Temple's inequality by Wick ordering in two dimensions

(a) A particle in two dimensions has H = −∇² + V with V = x⁴/4 − x³y/10 + x²y² + y² (ħ²/2m = 1). E₀ is its lowest energy. Enclose E₀ from the mean and variance of H in a Gaussian.
(b) As in (a), with V = x⁴/4 − x³y/2 + x²y² + y².

Bounds are rounded outwards (lower ones down, upper ones up), and energy variances are rounded up. Gaps and percentages come from the rounded numbers as printed.

(a) The ground state is unchanged by every reversal of coordinates that keeps V; let E₁ be the next such level. With V₀ = x² + y²,
  V − V₀ = (1/4)(x² − xy/5 − 2)² + (99/100)(xy − 10/99)² − 100/99
V₀'s first such excited state is the one that grows as x² times its Gaussian, at 1 + 1 + 2 + 2 = 6, so E₁ ≥ 6 − 100/99 > 49/10 = ρ. If E₁ ≥ ρ, then (H − E₀)(H − ρ) ≥ 0, so a state of mean energy η < ρ and variance σ² gives Temple's bounds η − σ²/(ρ − η) ≤ E₀ ≤ η.

If a Gaussian φ² gives x the variance α, the Wick powers :x²: = x² − α, :x³: = x³ − 3αx and :x⁴: = x⁴ − 6αx² + 3α² are orthogonal, with ⟨(:xⁿ:)²⟩ = n!αⁿ. Mixed powers are their products. In them, the constant term of Hφ/φ is η and the rest gives σ².

Take φ = e^(−x²/2 − y²/2), with variances (1/2, 1/2). Then
  Hφ/φ = x⁴/4 − x³y/10 + x²y² − x² + 2
    = (1/4):x⁴: − (1/10):x³y: + :x²y²: + (1/4):x²: − (3/20):xy: + (1/2):y²: + 31/16
  σ² = (1/4)²(3/2) + (1/10)²(3/8) + (1/4) + (1/4)²(1/2) + (3/20)²(1/4) + (1/2)²(1/2) ≤ 0.51
with 49% of that from :x²y²:. So η = 31/16 and E₀ ≥ 31/16 − 0.51/(49/10 − 31/16) = 11157/6320 > 1.765.

Take φ = e^(−7x²/12 − 7y²/12), with variances (3/7, 3/7). Then
  Hφ/φ = x⁴/4 − x³y/10 + x²y² − 49x²/36 − 13y²/36 + 7/3
    = (1/4):x⁴: − (1/10):x³y: + :x²y²: − (73/252):x²: − (9/70):xy: + (17/252):y²: + 23/12
  σ² = (1/4)²(1944/2401) + (1/10)²(486/2401) + (324/2401) + (73/252)²(18/49) + (9/70)²(9/49) + (17/252)²(18/49) ≤ 0.224
with 60% of that from :x²y²:. So η = 23/12 and E₀ ≥ 23/12 − 0.224/(49/10 − 23/12) = 98893/53700 > 1.841.

So 1.841 ≤ E₀ ≤ 1.917, a gap of 4.0% of the zero-point energy. Numerically (uncertified) E₀ ≈ 1.8899. On the same scale the lower bounds 1.765 and 1.841 miss it by 6.6% and 2.6%, and the upper bounds 1.938 and 1.917 by 2.5% and 1.4%.

(b) With V₀ = x² + y²,
  V − V₀ = (1/4)(x² − xy − 2)² + (3/4)(xy − 2/3)² − 4/3
V₀'s first such excited state is the one that grows as x² times its Gaussian, at 1 + 1 + 2 + 2 = 6, so E₁ ≥ 6 − 4/3 = 14/3 = ρ.

Take φ = e^(−x²/2 − y²/2), with variances (1/2, 1/2). Then
  Hφ/φ = x⁴/4 − x³y/2 + x²y² − x² + 2
    = (1/4):x⁴: − (1/2):x³y: + :x²y²: + (1/4):x²: − (3/4):xy: + (1/2):y²: + 31/16
  σ² = (1/4)²(3/2) + (1/2)²(3/8) + (1/4) + (1/4)²(1/2) + (3/4)²(1/4) + (1/2)²(1/2) ≤ 0.735
with 34% of that from :x²y²:. So η = 31/16 and E₀ ≥ 31/16 − 0.735/(14/3 − 31/16) = 87413/52400 > 1.668.

Take φ = e^(−5x²/8 − 5y²/8), with variances (2/5, 2/5). Then
  Hφ/φ = x⁴/4 − x³y/2 + x²y² − 25x²/16 − 9y²/16 + 5/2
    = (1/4):x⁴: − (1/2):x³y: + :x²y²: − (9/16):x²: − (3/5):xy: − (13/80):y²: + 193/100
  σ² = (1/4)²(384/625) + (1/2)²(96/625) + (64/625) + (9/16)²(8/25) + (3/5)²(4/25) + (13/80)²(8/25) ≤ 0.347
with 30% of that from :x²y²:. So η = 193/100 and E₀ ≥ 193/100 − 0.347/(14/3 − 193/100) > 1.803.

So 1.803 ≤ E₀ ≤ 1.930, a gap of 6.8% of the zero-point energy. Numerically (uncertified) E₀ ≈ 1.8724. On the same scale the lower bounds 1.668 and 1.803 miss it by 11% and 3.7%, and the upper bounds 1.938 and 1.930 by 3.5% and 3.1%.